Classical Heisenberg spins on the ruby lattice, with J₁, J₂, J₄, J₅ and J₆

The infinite ruby lattice has sites (−1,−1), (2,−1), (1,1), (3,1), (−1,2), (1,3), repeated with periods (5,0) and (0,5), with metric R² = x² + xy + y². Each site has a classical unit vector S in three dimensions, and H = Σ J Sᵢ·Sⱼ, counting each pair once, with couplings labelled by symmetry class.

class | R² | example | pairs per site
1 | 3 | (2,−1) to (1,1) | 1
2 | 4 | (1,1) to (3,1) | 1
4 | 9 | (−2,1) to (1,1) | 1
5 | 12 | (−1,−1) to (1,1) | 1/2
6 | 13 | (1,1) to (4,2) | 2

Bound the ground-state energy per site, E₀, for (J₁, J₂, J₄, J₅, J₆) = (5, 4, 1, 1, −1), (−10, 3, −4, 1, −2), (3, −1, 1, 2, −1) and (20, 17, 4, 3, 12).

Decimal bounds are rounded outwards (lower ones down, upper ones up). Gaps come from the printed bounds.

The Luttinger–Tisza method relaxes |S| = 1 on every site to ⟨|S|²⟩ = 1 on average. The energy is then a quadratic form in Fourier modes, so E₀ ≥ min λ(k), where λ is the lowest eigenvalue of Λ = ½ Σ J e^(ik·r), summed over the separations r from one sublattice to another. Here k·r = ux + vy, and the sublattices are those of (1,1), (1,3), (3,1), (2,−1), (−1,2) and (−1,−1). The nonzero upper entries are
Λ₁₂ = Λ₅₆ = (1/2)J₂ e^(2iv) + (1/2)J₄ e^(−3iv)
Λ₁₃ = Λ₄₆ = (1/2)J₂ e^(2iu) + (1/2)J₄ e^(−3iu)
Λ₁₄ = Λ₃₆ = (1/2)J₁ e^(i(u−2v)) + (1/2)J₆(e^(i(u+3v)) + e^(i(−4u+3v)))
Λ₁₅ = Λ₂₆ = (1/2)J₁ e^(i(−2u+v)) + (1/2)J₆(e^(i(3u+v)) + e^(i(3u−4v)))
Λ₁₆ = (1/2)J₅ e^(i(−2u−2v))
Λ₂₃ = Λ₄₅ = (1/2)J₂ e^(i(2u−2v)) + (1/2)J₄ e^(i(−3u+3v))
Λ₂₄ = Λ₃₅ = (1/2)J₁ e^(i(u+v)) + (1/2)J₆(e^(i(u−4v)) + e^(i(−4u+v)))
Λ₂₅ = (1/2)J₅ e^(i(−2u+4v))
Λ₃₄ = (1/2)J₅ e^(i(4u−2v))

Symmetric points of the zone, with some exact eigenvalues, are:
k₁ = (0°, 0°): (2J₂ + 2J₄ − 2J₁ − J₅ − 4J₆)/2, (J₅ − J₁ − J₂ − J₄ − 2J₆)/2 (×2), (J₁ − J₂ − J₄ − J₅ + 2J₆)/2 (×2), (2J₁ + 2J₂ + 2J₄ + J₅ + 4J₆)/2
k₂ = (36°, 0°): (J₁ − J₂ − J₄ − J₅ − 2J₆)/2, (J₅ + 2J₆ − J₁ − J₂ − J₄)/2, and four more
k₃ = (−24°, 24°): (2J₁ − J₂ + 2J₄ + J₅ − 2J₆)/2, (2J₄ + 2J₆ − 2J₁ − J₂ − J₅)/2, and four more

For (5, 4, 1, 1, −1), in terms of each class's mean C = ⟨Sᵢ·Sⱼ⟩, the energy per site is E = 5C₁ + 4C₂ + C₄ + (1/2)C₅ − 2C₆ ≥ −25/2. A squared sum of the spins a, b, c, … of a cluster is never negative, and averaging it over the cluster's symmetry images constrains these means. Brackets give the classes of its pairs. Elaborate squares can do better than simple ones, but are listed only where they match the best bound from λ.
On the equilateral triangle a (1,1), b (3,1), c (1,3) [all pairs in class 2], ⟨|a + b + c|²⟩ = 3 + 6C₂, so L₁ = 1 + 2C₂ ≥ 0.
On the triangle a (−2,1), b (1,1), c (−1,2) [ac, bc in class 1; ab in 4], ⟨|a + b + 2c|²⟩ = 6 + 8C₁ + 2C₄, so L₂ = 3 + 4C₁ + C₄ ≥ 0.
On (1,1), (4,2), (2,4) [bc in 2; ab, ac in 6], L₃ = ⟨|b + c − a|²⟩ = 3 + 2C₂ − 4C₆ ≥ 0. So E + 15/2 = (3/2)L₁ + L₂ + (1/2)L₃ + (1 + C₁) + (1/2)(1 + C₅) ≥ 0.
In floating point, λ = −7/2, −6.6789, −15/2 at the symmetric points. The least found is −15/2, at k₃.
Coplanar spins at azimuth k·r + φ on the site at r (one φ for each sublattice), with k = (48°, −48°), φ = (0°, −144°, 144°, 36°, −36°, 180°), all at polar angle 90° (as whenever none is given), have C = (−1, −1/2, 1, −1, 1/2) and E = −15/2. So E₀ = −15/2. Relative to the size of the upper bound, the gaps were 67% (bonds) and 0 (squares). The lower bound used only ⟨|S|²⟩ = 1, so it holds for every mode. The uniform mode has eigenvalue 17/2, so at magnetization M, E ≥ −15/2 + 16M², and a field h ≥ 32, which adds −hM, saturates the spins.

For (−10, 3, −4, 1, −2), E = −10C₁ + 3C₂ − 4C₄ + (1/2)C₅ − 4C₆ ≥ −43/2.
On the sites of L₂, ⟨|2c − a − b|²⟩ = 6 − 8C₁ + 2C₄, so L₄ = 3 − 4C₁ + C₄ ≥ 0.
On (2,−1), (−2,1), (1,1) [ac in 1; bc in 4; ab in 5], ⟨|a + b − 2c|²⟩ = 6 − 4C₁ − 4C₄ + 2C₅, so L₅ = 3 − 2C₁ − 2C₄ + C₅ ≥ 0.
On a (4,−3), b (1,−2), c (1,1), d (3,1) [cd in 2; ab in a further class 3, with R² = 7; bc in 4; ac, ad in 6; bd in a further class 7, with R² = 19], ⟨|a + 3b − 3c − d|²⟩ = 20 + 6C₂ − 18C₄ − 8C₆ + 6C₃ − 6C₇, so 10 + 3C₂ − 9C₄ − 4C₆ + 3C₃ − 3C₇ ≥ 0. On a (4,−1), b (1,1), c (3,1), d (−1,2), e (1,3), f (2,4) [ac, bd, ef in 1; bc, be, ce in 2; ab, cf, de in 3; ae, bf, cd in 6; ad, af, df in 7], ⟨|b + c + e − a − d − f|²⟩ = 6 − 6C₁ + 6C₂ − 6C₆ − 6C₃ + 6C₇, so 1 − C₁ + C₂ − C₆ − C₃ + C₇ ≥ 0. Adding these two with weights 1 and 3 cancels C₃ and C₇ and leaves L₆ = 13 − 3C₁ + 6C₂ − 9C₄ − 7C₆ ≥ 0. So E + 29/2 = (24/13)L₄ + (1/2)L₅ + (7/13)L₆ + (3/13)(1 − C₂) + (3/13)(1 − C₆) ≥ 0.
Here λ = −29/2, −13.3975, −13 at the symmetric points. The least found is −29/2, at k₁.
Collinear spins with k = (0°, 0°), φ = (0°, 0°, 0°, 0°, 0°, 0°) have C = (1, 1, 1, 1, 1) and E = −29/2. So E₀ = −29/2. The gaps were 48% (bonds) and 0 (squares).

For (3, −1, 1, 2, −1), E = 3C₁ − C₂ + C₄ + C₅ − 2C₆ ≥ −8.
On the regular hexagon a (1,−2), b (−1,−1), c (2,−1), d (−2,1), e (1,1), f (−1,2) [ab, ac, bd, ce, df, ef in 1; ad, ae, bc, bf, cf, de in 4; af, be, cd in 5], ⟨|a + b + c + d + e + f|²⟩ = 6 + 12C₁ + 12C₄ + 6C₅, so L₇ = 1 + 2C₁ + 2C₄ + C₅ ≥ 0.
On (1,1), (3,1), (−1,2) [ac in 1; ab in 2; bc in 6], ⟨|a − b + 2c|²⟩ = 6 + 4C₁ − 2C₂ − 4C₆, so L₈ = 3 + 2C₁ − C₂ − 2C₆ ≥ 0. So E + 4 = (1/2)L₇ + L₈ + (1/2)(1 + C₅) ≥ 0.
Here λ = −2, −3.6861, −7/2 at the symmetric points. The least found is −3.6861, at k₂. A grid of N steps along each reciprocal period misses at most B(2π/N)²/8, where B sums bounds on Λ's second derivatives in those phases. With B = 98/25, the grids N = 8, 64, 8192 (refined only where needed, in interval arithmetic) each have the least λ = −3.6861, and so prove E₀ ≥ −3.99, −3.6909, −3.6862, in 0.1 s.
Coplanar spins with k = (48°, 24°), φ = (0°, 72°, 144°, 180°, −108°, −36°) have C = (−1, −1/2, 1, −1, 1/2) and E = −7/2. Noncoplanar spins, optimized in the 24-site cell with periods (10,0), (0,10) (directions not listed), have C = (−0.8157, 0.1195, 0.8157, −1, 0.4676) and E ≤ −3.6861. So −3.6862 ≤ E₀ ≤ −3.6861. The gaps were 117% (bonds), 8.5% (squares) and 0.0027% (Luttinger–Tisza, all from the grid and rounding).

For (20, 17, 4, 3, 12), E = 20C₁ + 17C₂ + 4C₄ + (3/2)C₅ + 24C₆ ≥ −133/2.
On the sites of L₈, L₉ = ⟨|a + b + c|²⟩ = 3 + 2C₁ + 2C₂ + 2C₆ ≥ 0.
On a (2,−1), b (−2,1), c (1,1), d (−1,2) [ac, bd, cd in 1; ad, bc in 4; ab in 5], ⟨|a + b + 2c + 2d|²⟩ = 10 + 16C₁ + 8C₄ + 2C₅, so L₁₀ = 5 + 8C₁ + 4C₄ + C₅ ≥ 0.
On a (4,−3), b (1,−2), c (1,1), d (3,1) [cd in 2; ab in 3; bc in 4; ac, ad in 6; bd in 7], ⟨|3a − b + 2c + 2d|²⟩ = 18 + 8C₂ − 4C₄ + 24C₆ − 6C₃ − 4C₇, so 9 + 4C₂ − 2C₄ + 12C₆ − 3C₃ − 2C₇ ≥ 0. On a (1,1), b (3,1), c (1,3), d (4,4) [ab, ac, bc in 2; bd, cd in 6; ad in a further class 9, with R² = 27], ⟨|2b + 2c + 3d − a|²⟩ = 18 + 24C₆ − 6C₉, so 3 + 4C₆ − C₉ ≥ 0. On a (4,−1), b (1,1), c (3,1), d (−1,2), e (1,3), f (2,4) [ac, bd, ef in 1; bc, be, ce in 2; ab, cf, de in 3; ae, bf, cd in 6; ad, af, df in 7], ⟨|a + b + c + d + e + f|²⟩ = 6 + 6C₁ + 6C₂ + 6C₆ + 6C₃ + 6C₇, so 1 + C₁ + C₂ + C₆ + C₃ + C₇ ≥ 0. On a (1,1), b (3,1), c (4,2), d (1,3), e (2,4), f (4,4) [bc, de in 1; ab, ad, bd, ce, cf, ef in 2; be, cd in 3; ac, ae, bf, df in 6; af in 9], ⟨|a + b + c + d + e + f|²⟩ = 6 + 4C₁ + 12C₂ + 8C₆ + 4C₃ + 2C₉, so 3 + 2C₁ + 6C₂ + 4C₆ + 2C₃ + C₉ ≥ 0. Adding these four with weights 2, 1, 4 and 1 cancels C₃, C₇ and C₉ and leaves 28 + 6C₁ + 18C₂ − 4C₄ + 36C₆ ≥ 0, or L₁₁ = 14 + 3C₁ + 9C₂ − 2C₄ + 18C₆ ≥ 0. So E + 31 = (31/22)L₁ + (24/11)L₉ + (17/11)L₁₀ + (12/11)L₁₁ + (1/22)(1 − C₅) ≥ 0.
Here λ = −31, −19.4070, −14 at the symmetric points. The least found is −31, at k₁.
Coplanar spins with k = (0°, 0°), φ = (0°, 120°, −120°, −120°, 120°, 0°) have C = (−1/2, −1/2, −1/2, 1, −1/2) and E = −31. So E₀ = −31. The gaps were 115% (bonds) and 0 (squares).